A sum of squares for the transverse-field Ising model on an infinite zigzag ladder

Each site has a spin ½ with Pauli matrices X, Y, Z, and a string is a product of these. H is the sum of h over all shifts of the site numbers by multiples of 2. Enclose the ground-state energy per cell, e₀, for
  (a) h = −Z₁Z₂ − Z₁Z₃ − Z₂Z₃ − 2Z₂Z₄ − X₁ − X₂
  (b) h = 4Z₁Z₂ + 2Z₁Z₃ + 2Z₂Z₃ + 2Z₂Z₄ − X₁ − 5X₂

Bounds are rounded outwards (lower ones down, upper ones up). Unless stated otherwise, percentages come from the rounded numbers as printed.

(a) Giving each term its own lowest eigenvalue, e₀ ≥ −7. The aim is to write the energy as a constant plus squares A†A, whose means cannot be negative. H is unchanged by shifts. Average the ground state over them, and write ≃ between operators that then have equal means. In A†A, two strings with real coefficients leave a cross term only if they commute, and a relative factor i reverses that. Take
  A₁ = 6 − 6Z₄Z₆ − 2X₄ − iY₂Z₄ + iZ₄Y₆
    A₁†A₁ = 78 − 72Z₄Z₆ − 24X₄ − 12X₆ + 4Y₂Y₄ − 4Y₄Y₆ − 2Y₂Y₆ ≃ 78 − 72Z₂Z₄ − 36X₂ − 2Y₂Y₆
  A₂ = 11 − 4Z₁Z₂ − 4Z₁Z₃ − 4Z₂Z₃ − X₁ − X₃ + 2iY₁Z₂ − iY₁Z₃ + iZ₁Y₃
    A₂†A₂ = 177 − 52Z₁Z₂ − 56Z₁Z₃ − 60Z₂Z₃ − 30X₁ − 30X₃ ≃ 177 − 52Z₁Z₂ − 56Z₁Z₃ − 60Z₂Z₃ − 60X₁
Let W = 5A₁†A₁ + 3A₂†A₂, and compare it with the energy term by term:
operator | coefficient in W | in 180h
Z₁Z₂ | 3·(−52) = −156 | −180
Z₁Z₃ | 3·(−56) = −168 | −180
Z₂Z₃ | 3·(−60) = −180 | −180
Z₂Z₄ | 5·(−72) = −360 | −360
X₁ | 3·(−60) = −180 | −180
X₂ | 5·(−36) = −180 | −180
Y₂Y₆ | 5·(−2) = −10 | 0
1 | 5·78 + 3·177 = 921 | 0
So 180h ≃ W − 921 − 24Z₁Z₂ − 12Z₁Z₃ + 10Y₂Y₆. As ⟨W⟩ ≥ 0 and no string's mean exceeds 1 in size, e₀ ≥ (−921 − 24 − 12 − 10)/180 = −967/180 ≥ −5.3723.

For an upper bound, start from the uniform mixture with Z₂Z₃ = Z₂Z₄ = 1, repeated every two sites. With c = cos θ and s = sin θ, U = exp(iθG/2) has U†PU = cP + i·sPG if P anticommutes with G. Apply U, with all its repeats, in turn for
  G = Z₂Y₃, c₁ = 24/25, s₁ = −7/25
  G = Y₂Z₃, c₂ = 40/41, s₂ = −9/41
Only products of the fixed strings have nonzero means in the starting state, so ⟨Z₁Z₂⟩ = ⟨Z₂Z₃⟩ = c₁c₂ = 192/205, ⟨Z₁Z₃⟩ = c₁² = 576/625, ⟨Z₂Z₄⟩ = c₂² = 1600/1681, ⟨X₁⟩ = −s₁c₂ = 56/205, ⟨X₂⟩ = −c₁s₂ = 216/1025. This gives ⟨h⟩ = −192/205 − 576/625 − 192/205 − 2·(1600/1681) − 56/205 − 216/1025 ≤ −5.1823.

Hence −5.3723 ≤ e₀ ≤ −5.1823, a gap of 3.7% of the trial energy's depth below the spectrum's mean (at 0). A ring of 12 sites gives −5.209 (uncertified). Of the unrounded lower bound's slack in that ring, in shares rounded to add up, the squares in turn hold 34%, 26%, and the leftover terms 40%.

(b) Term by term, e₀ ≥ −16. Average as before. Take
  A₁ = 9 − 9X₆ − 2Z₂Z₆ − 4Z₃Z₆
    A₁² = 182 − 162X₆ − 36Z₂Z₆ − 72Z₃Z₆ + 16Z₂Z₃ ≃ 182 − 162X₂ − 36Z₂Z₆ − 72Z₁Z₄ + 16Z₂Z₃
  A₂ = 9 + 4Z₁Z₂ + 8Z₁Z₃ + 4Z₂Z₃ − 6X₁ + 3iY₁Z₂
    A₂†A₂ = 222 + 172Z₁Z₂ + 176Z₁Z₃ + 136Z₂Z₃ − 84X₁
  A₃ = 4 − 5X₄ + iZ₂Y₄ + 2iZ₃Y₄ + iY₄Z₆
    A₃†A₃ = 47 − 40X₄ + 10Z₂Z₄ + 20Z₃Z₄ + 10Z₄Z₆ + 4Z₂Z₃ + 2Z₂Z₆ + 4Z₃Z₆ ≃ 47 − 40X₂ + 20Z₂Z₄ + 20Z₁Z₂ + 4Z₂Z₃ + 2Z₂Z₆ + 4Z₁Z₄
Let W = A₁² + 2A₂†A₂ + 18A₃†A₃:
operator | in W | in 180h
Z₁Z₂ | 2·172 + 18·20 = 704 | 720
Z₁Z₃ | 2·176 = 352 | 360
Z₂Z₃ | 16 + 2·136 + 18·4 = 360 | 360
Z₂Z₄ | 18·20 = 360 | 360
X₁ | 2·(−84) = −168 | −180
X₂ | −162 + 18·(−40) = −882 | −900
Z₂Z₆ | −36 + 18·2 = 0 | 0
Z₁Z₄ | −72 + 18·4 = 0 | 0
1 | 182 + 2·222 + 18·47 = 1472 | 0
So 180h ≃ W − 1472 + 16Z₁Z₂ + 8Z₁Z₃ − 12X₁ − 18X₂. Thus e₀ ≥ (−1472 − 16 − 8 − 12 − 18)/180 = −763/90 ≥ −8.4778.

For an upper bound, take these blocks side by side (unnormalized, with Z = 1 on ↑), repeated every four sites:
  |↑↑⟩ + |↑↓⟩ + 7|↓↑⟩ + 3|↓↓⟩ on sites 1 and 2, with ⟨X₁⟩ = 1/3, ⟨Z₁⟩ = −14/15, ⟨X₂⟩ = 11/15, ⟨Z₂⟩ = 2/3, ⟨Z₁Z₂⟩ = −2/3
  3|↑↑⟩ + 7|↑↓⟩ + |↓↑⟩ + |↓↓⟩ on sites 3 and 4, with ⟨X₃⟩ = 1/3, ⟨Z₃⟩ = 14/15, ⟨X₄⟩ = 11/15, ⟨Z₄⟩ = ⟨Z₃Z₄⟩ = −2/3
A term's mean is the product of its parts' means in the blocks. The terms of h and of its shift by 2 give e₀ ≤ [4·(−2/3) + 2·(−14/15)·(14/15) + 2·(2/3)·(14/15) + 2·(2/3)·(−2/3) − 1/3 − 5·(11/15) + 4·(−2/3) + 2·(14/15)·(−14/15) + 2·(−2/3)·(−14/15) + 2·(−2/3)·(2/3) − 1/3 − 5·(11/15)]/2 = −604/75 ≤ −8.0533.

Hence −8.4778 ≤ e₀ ≤ −8.0533, a gap of 5.3% of the trial energy's depth below the spectrum's mean (at 0). A ring of 12 sites gives −8.136. The squares hold 18%, 34%, 16%, and the leftover terms 32%.